The saturation field of the Hubbard model on the honeycomb lattice

Spin-½ electrons move on an infinite two-dimensional lattice with sites A and B in each cell. Each cell's bonds, with the far end's cell offset in brackets, are A–B, B–A(1,0), B–A(0,1). Each site has three bonds.

  H = −Σ_bonds t T_ij + Σ_sites (U/2) q_i²,

with T_ij = Σ_σ (c†_iσ c_jσ + h.c.) and q_i = n_i − 1. Here t = 1 and U = 10. There is n = 1 electron per site. A field adds −ω times the total Sᶻ. What is the least ω = ω_c at which the state with all spins up is a ground state?

Bounds are rounded outwards (lower ones down, upper ones up), and Lanczos's values of Δ up; a tiny safety margin can shift even round values. Percentages come from the printed bounds.

A lower bound on ω_c. The polarized state cannot hop, and is an eigenstate of H with energy 0 per site. If one flipped spin changes H by Δ, a dilute gas of them wins for ω < −Δ. Apply S⁻_A − S⁻_B, summed over the cells R with phase exp(ik·R) at k = (0, 0). Lanczos's recursion from this state has the diagonal elements 0, 10, 10, 10, 10 and squared couplings 12, 8, 12, 20/3. Two vectors give Δ = 5 − √(25 + 12) ≤ −1.0827, and further ones −1.1502, −1.1578 and −1.1582.
A larger basis has every configuration, up to translation, that H reaches in a few steps from a flip within one site. With 128 of them, the lowest Δ is about −1.158 at k = (0, 0), −1.017 at (0, π/2), −0.784 at (0, π), −0.973 at (π/3, −π/3), −0.594 at (2π/3, −2π/3), −0.922 at (2π/3, 2π/3) and −0.784 at (π, π/2). At k = (0, 0) the proved bounds are:
steps | configurations | ω_c is at least
1 | 8 | 1.0827
2 | 20 | 1.1502
3 | 38 | 1.1578
4 | 62 | 1.1583
Going on to 470 configurations adds nothing at this precision.
The flip can also fall apart. A hole at k = (0, 0) changes H by at most 2.0000, and a distant down electron at k = (0, 0) by at most 2.0000, which together prove nothing.

An upper bound. Spread the terms of one cell of H − ωSᶻ over equivalent places in a cluster operator h. The whole is then a positive sum of symmetric copies of h, so if all spins up is lowest in each, it is an exact ground state. The table has the least ω for which this was proved, with each type of term's total shared equally and with the shares optimized. All sites are equivalent. Sites are named by position, so B10 is site B of cell (1,0).
row | sites | bonds | equal weights | optimized | excess over 1.1583 | seconds
(a) | A00 B00 | 1 | 2.811 | 2.811 | 143% | <0.1
(b) | A00 B00 A01 | 2 | 2.580 | 2.001 | 73% | <0.1
(c) | A00 B00 A01 A10 | 3 | 2.777 | 1.583 | 37% | <0.1
(d) | A01 B01 A10 B10 A11 | 4 | 2.265 | 1.692 | 46% | 0.2
(e) | A00 B00 A01 B01 A10 | 4 | 2.597 | 1.481 | 28% | 0.2
(f) | B00 A01 B01 A10 B10 A11 | 6 | 1.670 | 1.670 | 44% | 0.5
(g) | A01 B01 A02 B10 A11 B11 | 5 | 2.644 | 1.371 | 18% | 0.5
(h) | A00 B00 A01 B01 A10 B10 A11 | 7 | 1.841 | 1.422 | 23% | 3
(i) | A01 B01 A02 B02 B10 A11 B11 | 6 | 2.555 | 1.341 | 16% | 2

Row (a), with sites numbered from 1 as listed, has bonds 12. At ω = 2.82, take
  h = −3 T_12 + 10(q_1² + q_2²)/2 − 5.64(Sᶻ_1 + Sᶻ_2)/2.
All spins up has −2.82. With Sᶻ lower by ½, 1, 3/2, … the lowest levels exceed that by about 3.41, 0.01, 6.23, 5.64. So ω_c ≤ 2.82. The table's 2.811 has a separate certificate, not shown, with less rounded coefficients.

Row (b) has bonds 12 23. At ω = 2.01, take
  h = −3(T_12 + T_23)/2 + 2(q_1² + q_3²)/2 + 8 q_2² − 2.013(Sᶻ_1 + Sᶻ_3)/2 − 2.007 Sᶻ_2.
All spins up has −2.01. The levels exceed that by about 0.94, 0.007, 1.13, 0.82, 3.89, 4.02. So ω_c ≤ 2.01. The table's 2.001 has a separate certificate.

Row (e) has bonds 12 23 25 34. At ω = 1.49, take
  h = −1.588(T_12 + T_25)/2 − 1.126 T_23 − 0.286 T_34 + 0.987(q_1² + q_5²)/2 + 6.925 q_2² + 2.127 q_3² − 0.039 q_4² − 0.773(Sᶻ_1 + Sᶻ_5)/2 − 1.335 Sᶻ_2 − 0.719 Sᶻ_3 − 0.153 Sᶻ_4.
All spins up has −1.49. The levels exceed that by about 0.001, 0.004, 0.03, 0.10, 0.33, 0.40, 0.78, 0.93, 2.81, 2.98. So ω_c ≤ 1.49. The table's 1.481 has a separate certificate.

Row (g) has bonds 12 23 25 45 56. At ω = 1.38, take
  h = −1.904(T_12 + T_23 + T_45 + T_56)/4 − 1.096 T_25 + 1.016(q_1² + q_3² + q_4² + q_6²)/4 + 8.984(q_2² + q_5²)/2 − 0.862(Sᶻ_1 + Sᶻ_3 + Sᶻ_4 + Sᶻ_6)/4 − 1.898(Sᶻ_2 + Sᶻ_5)/2.
All spins up has −1.38. The levels exceed that by about 0.24, 0.003, 0.25, 0.09, 0.37, 0.24, 0.52, 0.40, 1.14, 1.11, 2.75, 2.76. So ω_c ≤ 1.38. The table's 1.371 has a separate certificate.

Row (i) is best, and equal weights reach only 1.67. Result: 1.1583 ≤ ω_c ≤ 1.341. So no larger complex can lie more than 0.1827 per flip below the best of the trial states. The upper bound comes from row (i), by a separate certificate that is not shown.